The best order of 8 unequal ions on a ring

8 classical particles move on a circle of radius 1: 2 of kind A (charge q = 1), 3 of kind B (charge q = 3), 2 of kind C (charge q = 4) and 1 of kind D (charge q = 6). A pair at chord distance r adds qq′/r. Find the order in the ground state, and enclose its energy E₀.

Bounds, including the cost of other orders, are rounded outwards (lower ones down, upper ones up), and the closest rival's energy down and its slack up. Percentages come from the printed bounds.

Clusters first. Each pair is best off diametrically opposite, which gives AA 1 × 0.5, AB 6 × 1.5, AC 4 × 2, AD 2 × 3, BB 3 × 4.5, BC 6 × 6, BD 3 × 9, CC 1 × 8, CD 2 × 12. So E₀ ≥ 132. The sum of a triple's three such pair energies has the minimum (certified as below) AAB 3.954 (×3), AAC 5.032 (×2), AAD 7.158 (×1), ABB 8.437 (×6), ABC 10.611 (×12), ABD 14.895 (×6), ACC 13.321 (×2), ACD 18.665 (×4), BBB 15.588 (×1), BBC 19.019 (×6), BBD 25.733 (×3), BCC 23.051 (×3), BCD 30.938 (×6), CCD 36.823 (×1). Each pair lies in 6 triples, and dividing the total by 6 gives E₀ ≥ 149.36. The 70 clusters of 4, divided by 15, give 163.28. The 56 clusters of 5, divided by 20, give 175.05.

In a fixed cyclic order a pair's angle θ stays between 0 and 2π, and with r = 2 sin(θ/2) its energy has a second derivative of at least (1/8)qq′. Under shifts δ with Σqδ = 0, the pairs' Taylor terms ½ × (1/8)qq′(δ − δ′)² add up to (25/16)Σqδ², as Σq = 25. So trial angles with net torques G (per radian) bound their whole order by E ≥ E_trial − Σ (4/25)G²/q. Take ACBBBCAD at 0, 38.5, 89, 134.5, 180.1, 230.6, 269.1, 314.5 degrees. For each later particle, a row gives the distance, the pair energy and the torque on that particle, each calculated from the angles.
A₁ | 0.659, 6.06629, 8.686 | 1.402, 2.14008, 1.089 | 1.844, 1.62654, 0.341 | 2, 1.5, −0.001 | 1.808, 2.21219, −0.523 | 1.425, 0.70162, −0.345 | 0.773, 7.75773, −9.25
C₂ | 0.853, 14.06573, 14.912 | 1.486, 8.0738, 3.635 | 1.889, 6.3534, 1.106 | 1.989, 8.04481, −0.426 | 1.808, 2.21219, −0.523 | 1.338, 17.93372, −9.959
B₃ | 0.773, 11.6366, 13.875 | 1.428, 6.30374, 3.092 | 1.889, 6.3534, 1.106 | 2, 1.5, −0.001 | 1.844, 9.75926, −2.046
B₄ | 0.775, 11.61244, 13.812 | 1.487, 8.06746, 3.626 | 1.845, 1.62595, 0.34 | 2, 9, 0
B₅ | 0.853, 14.06573, 14.912 | 1.402, 2.14008, 1.089 | 1.844, 9.76284, 2.052
C₆ | 0.659, 6.06629, 8.686 | 1.337, 17.95112, 9.986
A₇ | 0.772, 7.77391, 9.292
particle | G | slack
A₁ | 0.003 | 1.4×10⁻⁶
C₂ | −0.059 | 0.00014
B₃ | −0.025 | 3.3×10⁻⁵
B₄ | 0.073 | 0.00028
B₅ | −0.044 | 0.00010
C₆ | 0.023 | 2.1×10⁻⁵
A₇ | −0.046 | 0.00034
D₈ | 0.075 | 0.00015
The rows' pair energies sum to 22.00445 + 56.68365 + 35.553 + 30.30585 + 25.96865 + 24.01741 + 7.77391. The minimum for ACBBBCAD is therefore in [202.3058, 202.3070].

trial for ACBBBCAD | lower | upper | gap/E₀
equal spacing | 193 | 204 | 5.4%
equilibrium rounded to 5° | 201.89 | 202.35 | 0.23%
equilibrium rounded to 1° | 202.17 | 202.32 | 0.074%
equilibrium rounded to 0.1° | 202.3058 | 202.3070 | 0.00059%
Measured from the final upper bound, the cluster bounds leave 35%, 26%, 19% and 13%.

The closest rival, ABCBBCAD, taken at 0, 33.9, 84.4, 134.9, 180.7, 231.3, 269.7, 315.2, has the torques 0.0183, −0.0052, −0.0052, 0.0398, 0.0053, −0.026, 0.0624, −0.0893, so it can't go below its energy less its slack, 202.3177 − 0.0011 = 202.3166. Certifying all 108 orders (up to rotation and reflection) at their equilibria, in interval arithmetic, took 0.6 s. The table has the lowest 14 and the highest two.
rank | order | spacings, each to the nearest degree | E, at least
1 | ACBBBCAD | 38, 51, 46, 46, 51, 38, 45, 45 | 202.30681
2 | ABCBBCAD | 34, 51, 51, 46, 51, 38, 45, 45 | 202.3176
3 | ABBCBCAD | 34, 46, 51, 51, 51, 38, 45, 45 | 202.3222
4 | ABCBCBAD | 34, 51, 51, 51, 51, 34, 45, 45 | 202.3359
5 | ABBBCCAD | 34, 45, 46, 51, 56, 39, 45, 45 | 202.3632
6 | ABBCCBAD | 34, 46, 51, 56, 51, 34, 45, 45 | 202.3705
7 | ACACBBBD | 38, 37, 37, 50, 46, 46, 59, 45 | 202.3854
8 | ABCACBBD | 34, 50, 37, 37, 50, 46, 59, 45 | 202.4007
9 | ABBCACBD | 34, 45, 50, 37, 37, 51, 60, 45 | 202.417
10 | ABDACBBC | 33, 59, 46, 38, 51, 46, 50, 37 | 202.423
11 | ABCBCABD | 34, 51, 51, 51, 37, 33, 59, 45 | 202.437
12 | ABCBBDAC | 33, 50, 51, 46, 60, 45, 38, 37 | 202.438
13 | ABCADBBC | 33, 50, 38, 46, 59, 46, 50, 37 | 202.441
14 | ABBDACBC | 33, 46, 59, 46, 39, 51, 50, 37 | 202.446
107 | AABBDCCB | 21, 31, 45, 59, 66, 56, 50, 31 | 203.106
108 | AABBCDCB | 21, 31, 45, 51, 65, 65, 50, 31 | 203.178
The first equilibrium's energy is at most 202.30682. So 202.30681 ≤ E₀ ≤ 202.30682, and the ground state is ACBBBCAD. Any inequivalent order costs at least 0.010 more, about 0.0049% of E₀.